Vibrational levels v = 0 to 6 of ⁷⁸Se²H⁺

The ³Σ⁻ state of ⁷⁸Se²H⁺, not rotating and with electron spin ignored, is modelled in cm⁻¹ on the whole line by

H = −24.81 d²/dx² + V, V = 27820y² + 600y³ + 1200y⁴ + 400y⁵ + 600y⁶, y = 1 − e⁻ˣ < 1.

Here x = 1.7(r − 1.49) for a bond length r in Å, and the reduced mass 1.9634 u gives the kinetic coefficient K = 24.81. V was fitted to CCSD(T)/def2-TZVPP energies from 1.20 to 2.10 Å (rms error 4 cm⁻¹ about its unrounded minimum) and made to keep a single well outside that range; the rounded numbers define H.

Enclose the eigenvalues E₀ < … < E₆. Could a single Morse curve have these 7 levels? All claims are about this model, not about experiment.

Bounds, including derived ones and any figure marked "at least", are rounded outwards (lower ones down, upper ones up). Unless stated otherwise, widths and differences come from the printed numbers.

A lower bound on E₆ from a trial function needs one on E₇ first. The Morse curve M = 28500(y + 0.004)² − 126 lies under V, since V − M ≈ 125.5 − 228y − 680y² + 600y³ + 1200y⁴ + 400y⁵ + 600y⁶ is never negative for y ≤ 1 (Sturm's theorem). Its levels, 1688.494(v + ½) − 24.81(v + ½)² − 126, are lower bounds by the min–max principle: E₀ ≥ 712.0, E₁ ≥ 2350.9, E₂ ≥ 3940.1, E₃ ≥ 5479.8, E₄ ≥ 6969.8, E₅ ≥ 8410.2, E₆ ≥ 9800.9 and E₇ ≥ 11142.1.

As trial functions take φ_v = exp(−(33.39 − v)x − 33.8e⁻ˣ) L_v^(66.78 − 2v)(67.6e⁻ˣ), with L a Laguerre polynomial. They are the eigenfunctions of a Morse curve close to 28344(y + 0.00266)², and their mean energies ε and variances σ² are rational. Kato's inequalities, ε − σ²/(β − ε) ≤ E_v ≤ ε + σ²/(ε − α) for E_(v−1) ≤ α < ε < β ≤ E_(v+1), pass each level's best bound so far to its neighbour. Going down, the first step is 9860.721 − 1647.3/(11142.1 − 9860.721) for E₆. Going up from E₀ ≤ 825.71, the first step is 2442.487 + 743.1/1616.777 for E₁.

v | ε | σ² | lower | upper
0 | 825.706 | 312.8 | 825.51 | 825.71
1 | 2442.487 | 743.1 | 2442.01 | 2442.95
2 | 4014.678 | 892.3 | 4014.09 | 4015.25
3 | 5542.462 | 810.6 | 5541.91 | 5543.00
4 | 7025.989 | 685.7 | 7025.51 | 7026.46
5 | 8465.379 | 827.5 | 8464.78 | 8465.96
6 | 9860.721 | 1647.3 | 9859.43 | 9861.91

Lehmann's method uses all functions at once: if (H − λ)(H − 11142.1) is negative on a j-dimensional space, at least j levels lie between λ and 11142.1, and as at most 7 lie below that, E_(7−j) > λ. Take exp(−(27.39 + k)x − 33.8e⁻ˣ) for k = 0, …, N − 1, which span φ₀ to φ₆ at N = 7. With Ritz values from above, the widths for some of the levels, in parts per million of the fundamental (1617 cm⁻¹), are as follows. The first row is the table above, and the others are taken before rounding. Only the first row's time includes optimizing the exponents.

functions | E₀ | E₁ | E₃ | E₄ | E₅ | E₆ | time
one each | 120 | 580 | 670 | 590 | 730 | 1500 | 700 ms
N = 7 | 0.0032 | 0.027 | 8.8 | 54 | 140 | 630 | 7 ms
N = 11 | <0.001 | <0.001 | 0.0013 | 0.021 | 0.11 | 65 | 10 ms
N = 15 | <0.001 | <0.001 | <0.001 | <0.001 | <0.001 | 0.016 | 10 ms

Combining the same 7 functions divides the width by 38000 for E₀, and by 2.4 for E₆. For v = 3 and 4, ε is provably below E_v (by up to 0.047), so the mean alone would have been a false upper bound. The best of these enclosures for ⁷⁸Se²H⁺, rounded outwards, are:

v | E_v | E_v − 2E_(v−1) + E_(v−2)
0 | [825.5313, 825.5314] | –
1 | [2442.3895, 2442.3896] | –
2 | [4014.6698, 4014.6699] | [−44.5781, −44.5777]
3 | [5542.5091, 5542.5092] | [−44.4412, −44.4408]
4 | [7026.0098, 7026.0099] | [−44.3388, −44.3384]
5 | [8465.2422, 8465.2423] | [−44.2685, −44.2681]
6 | [9860.2472, 9860.2473] | [−44.2276, −44.2272]

A Morse spectrum has equal second differences, so these levels are not one. Extrapolating it from the lowest three gives 15E₂ − 24E₁ + 10E₀ for v = 6. That lies in [9858.0096, 9858.0145], and is too low by at least 2.2 cm⁻¹.

Gaps and ratios use the printed bounds unless stated. Intermediate decimals and uncertified values are each rounded from full precision.